Two-electron density-matrix bounds for doublet AlB⁺, (5e, 8o)

The bond length is set to 2.31 Å. H is the Coulomb Hamiltonian of 5 electrons in the 8 natural orbitals of a ²A₁ CASSCF/def2-TZVP solution, with 6 inner orbitals (4 a₁, 1 b₁, 1 b₂) kept full. This finite model is defined by its integrals in double precision, and its lower bounds say nothing about the continuum.

Orbitals (C2v labels; main atomic weights):
1 (a₁): σ; Al 3s 43%, B 2s 41%
2 (a₁): σ*; B 2s 43%, Al 3s 43%
3 (a₁): σ; B 2p 63%, Al 3p 19%
4 (b₁), 5 (b₂): π; B 2p 71%, Al 3p 24%
6 (b₁), 7 (b₂): π*; Al 3p 68%, B 2p 27%
8 (a₁): σ*; Al 3p 56%, B 2p 20%, non-valence 12%

The determinant Φ with occupations |22100000⟩ and unpaired spins up lies at −266.1986 hartree. E is H's lowest doublet eigenvalue, in millihartree (mEh) from there, and −E will be called the correlation energy. How closely does each positivity condition bound E, and what does it forbid?

Energy bounds are rounded outwards (lower ones down, upper ones up). The gaps and percentages that follow come from the printed numbers, and are rounded down where marked ≥.

⟨H⟩ is linear in the one- and two-electron density matrices (the moments), so its minimum under conditions that every state obeys is a lower bound, here certified in interval arithmetic. The minimizing moments are called the optimum. With annihilators a, occupations n = a†a and their total N, ⟨B†B⟩ ≥ 0 for any linear combination B of monomials aa (D), a†a† (Q) or a†a (G). For aaa (T1) or a†aa (T2), the three-electron terms cancel in ⟨B†B + BB†⟩ ≥ 0. With S_z = S = 1/2, the sum rules are ⟨X(N↑ − 3)⟩ = ⟨X(N↓ − 2)⟩ = ⟨XS₊⟩ = 0 for X = 1 or a†a. They fix 3 ↑↑, 6 ↑↓ and 1 ↓↓ electron pairs, and 10, 30 and 15 hole pairs. The 876 distinct moments fill blocks of these sizes.
operators | A₁ | A₂ | B₁ | B₂
D, Q, ΔS_z = 0 | 24 | 8 | 16 | 16
D, Q, ΔS_z = ±1 | 8 | 4 | 8 | 8
G, ΔS_z = 0 | 48 | 16 | 32 | 32
G, ΔS_z = ±1 | 24 | 8 | 16 | 16
T1, ΔS_z = ±1/2 | 64 | 48 | 56 | 56
T1, ΔS_z = ±3/2 | 12 | 16 | 14 | 14
T2, ΔS_z = ±1/2 | 224 | 144 | 184 | 184
T2, ΔS_z = ±3/2 | 64 | 48 | 56 | 56

H couples Φ by V = 80 mEh to a function with occupations |21100001⟩ that lies Δ = 525 above it, so those two alone reach about Δ/2 − √(V² + Δ²/4) = −12. Full CI (264 ²A₁ functions) gives a state Ψ with the leading weights |22100000⟩ 0.870, |21100001⟩ 0.017, |11110100⟩ 0.013, |11101010⟩ 0.013, |20120000⟩ 0.011, |20102000⟩ 0.011 and occupations 1.928, 1.843, 0.982, 0.062, 0.062, 0.047, 0.047, 0.030. Ψ proves E ≤ −79.444 and is numerically exact, so a lower bound's gap to that is its own slack. Among cheaper upper bounds, CISD (68 functions) gives −74.7, CISDT (156 functions) gives −76.4 and CISDTQ (245 functions) gives −79.439, with excitations counted by orbital occupations.

In the ladder, Pauli caps each spin orbital at one electron. An eigenvalue is the least value of a condition's mean square over B with coefficients of norm 1, and the last column has those below −10⁻⁵ of the next two conditions, at each optimum.
conditions | E ≥ | gap | gap over −E | seconds | eigenvalues
D | −903 | 823.556 | 1037% | 0.3 | Q −1.4, G −3.7
D+Pauli | −731 | 651.556 | 820% | 0.3 | Q −0.91, G −2.3
DQ | −437 | 357.556 | 450% | 0.3 | G −0.89, T1 −0.32
DG | −94.10 | 14.656 | 18% | 0.4 | Q −0.031, T1 −0.039
DQG | −90.77 | 11.326 | 14% | 0.5 | T1 −0.013, T2 −0.033
DQG+T1 | −88.62 | 9.176 | 12% | 0.9 | T2 −0.019
DQG+T2 | −79.726 | 0.282 | 0.35% | 6.9 | –
DQG+T1+T2 | −79.726 | 0.282 | 0.35% | 6.8 | –

D alone lets orbital 2 [σ*] hold 2.41 electrons, and Pauli closes 21% of the D gap.

The D+Pauli optimum violates Q, for example on orbitals 1 [σ] and 2 [σ*]. Take B₁ = a†₂↑a†₂↓ and B₂ = a†₁↑a†₁↓.
rounded mean of | Ψ | D+Pauli
B₁†B₁ = (1−n₂↑)(1−n₂↓) = 1 − n₂↑ − n₂↓ + n₂↑n₂↓ | 0.044 | 0.390
B₂†B₂ = (1−n₁↑)(1−n₁↓) = 1 − n₁↑ − n₁↓ + n₁↑n₁↓ | 0.014 | 0.229
B₁†B₂ = a₂↓a₂↑a†₁↑a†₁↓ = a†₁↑a†₁↓a₂↓a₂↑ | 0.021 | −1.158
In the last column the cross term's size exceeds the Cauchy–Schwarz limit √(0.390×0.229) = 0.299. For B = B₁ + B₂, ⟨B†B⟩ = 0.390 + 0.229 − 2×1.158 = −1.697, against 0.100 in Ψ. In all, Q closes 45% of the D+Pauli gap. Imposing this 2×2 block alone gives E ≥ −660, or 24% of the gain from Q. All of Q on these 2 orbitals gives E ≥ −608, or 42% of that gain.

The DQ optimum violates G, for example on orbitals 1 [σ] and 2 [σ*]. For B = a†₁↑a₂↑, B†B = (1−n₁↑)n₂↑ = n₂↑ − n₁↑n₂↑ has the mean 0.029 in Ψ, but −0.483 in that optimum. In all, G closes 97% of the DQ gap. Imposing this inequality alone gives E ≥ −430, or 2.0% of the gain from G. All of G on these 2 orbitals gives E ≥ −423, or 4.0% of that gain.

Q closes 23% of the DG gap. Its eigenvalue −0.031 at that optimum belongs to B = 0.65 a†₁↑a†₁↓ + 0.55 a†₂↑a†₂↓ − 0.24 a†₁↓a†₃↑ + 0.22 a†₃↑a†₃↓ − 0.22 a†₂↓a†₃↑ + …

The DQG optimum violates T1, for example on orbitals 1, 3 [σ] and 4, 5 [π]. Take B₁ = a₅↑a₄↑a₁↑ and B₂ = a₅↑a₄↑a₃↑ (braces are anticommutators).
rounded mean of | Ψ | DQG
{B₁†, B₁} = n₁↑n₄↑n₅↑ + (1−n₁↑)(1−n₄↑)(1−n₅↑) = 1 − n₁↑ − n₄↑ − n₅↑ + n₁↑n₄↑ + n₁↑n₅↑ + n₄↑n₅↑ | 0.010 | 0.004
{B₂†, B₂} = n₃↑n₄↑n₅↑ + (1−n₃↑)(1−n₄↑)(1−n₅↑) | 0.023 | 0.002
{B₁†, B₂} = [n₄↑n₅↑ − (1−n₄↑)(1−n₅↑)]a†₁↑a₃↑ = −(1 − n₄↑ − n₅↑)a†₁↑a₃↑ | −0.010 | −0.008
In the last column the cross term's size exceeds the Cauchy–Schwarz limit √(0.004×0.002) = 0.003. For B = B₁ + B₂, ⟨B†B + BB†⟩ = 0.004 + 0.002 − 2×0.008 = −0.010, against 0.013 in Ψ. In all, T1 closes 19% of the DQG gap. Imposing this 2×2 block alone gives E ≥ −90.75, or 0.9% of the gain from T1. All of T1 on these 4 orbitals gives E ≥ −90.75, or 0.9% of that gain.

The DQG optimum violates T2, for example on orbitals 1 [σ], 2 [σ*], 3 [σ] and 8 [σ*]. Take B₁ = a†₃↓a₈↑a₁↑ and B₂ = a†₁↓a₂↑a₁↑.
rounded mean of | Ψ | DQG
{B₁†, B₁} = n₁↑(1−n₃↓)n₈↑ + (1−n₁↑)n₃↓(1−n₈↑) = n₃↓ − n₁↑n₃↓ + n₁↑n₈↑ − n₃↓n₈↑ | 0.006 | −0.002
{B₂†, B₂} = n₁↑(1−n₁↓)n₂↑ + (1−n₁↑)n₁↓(1−n₂↑) | 0.008 | −0.002
{B₁†, B₂} = [n₁↑ + (1−n₁↑)]a†₁↓a†₈↑a₃↓a₂↑ = a†₁↓a†₈↑a₃↓a₂↑ | 0.003 | 0.008
The last column's −0.002 for B₁ is already impossible, and the cross term makes it worse. For B = B₁ − B₂, ⟨B†B + BB†⟩ = −0.002 − 0.002 − 2×0.008 = −0.020, against 0.008 in Ψ. In all, T2 closes 98% of the DQG gap. Imposing this 2×2 block alone gives E ≥ −90.51, or 2.4% of the gain from T2. All of T2 on these 4 orbitals gives E ≥ −87.78, or 27% of that gain.

T2 closes 97% of the DQG+T1 gap. Its eigenvalue −0.019 at that optimum belongs to B = 0.40 n₃↑a₂↓ − 0.29 n₂↑a₂↓ − 0.24 n₃↑a₁↓ + 0.22 n₄↑a₂↓ + 0.22 n₅↑a₂↓ + …

The optima's moments, here and above, are uncertified. In this selection, n with no arrow counts both spins, and S is an orbital's spin.
rounded mean of | Ψ | DQG+T1+T2 | DQG+T1 | DQG | DQ
n₁ | 1.928 | 1.927 | 1.912 | 1.904 | 1.453
n₂ | 1.843 | 1.840 | 1.807 | 1.801 | 1.162
n₃ | 0.982 | 0.978 | 0.908 | 0.889 | 0.398
n₄, n₅ | 0.062 | 0.065 | 0.117 | 0.132 | 0.506
n₆, n₇ | 0.047 | 0.047 | 0.051 | 0.051 | 0.399
n₈ | 0.030 | 0.031 | 0.038 | 0.040 | 0.177
a†₄↑a†₄↓a₂↓a₂↑ | −0.102 | −0.103 | −0.092 | −0.097 | 0.300
a†₆↑a†₆↓a₂↓a₂↑ | −0.084 | −0.083 | −0.089 | −0.088 | −0.291
a†₄↑a†₄↓a₁↓a₁↑ | −0.066 | −0.067 | −0.081 | −0.084 | −0.394
S₁·S₂ | −0.025 | −0.025 | −0.023 | −0.021 | 0.185
S₄·S₆ | −0.014 | −0.014 | −0.016 | −0.016 | 0.078

So −79.726 ≤ E ≤ −79.444. CISD provably holds at least 74.7/90.77 ≥ 82.2% of the correlation energy by DQG, and 74.7/79.726 ≥ 93.6% by DQG+T1+T2.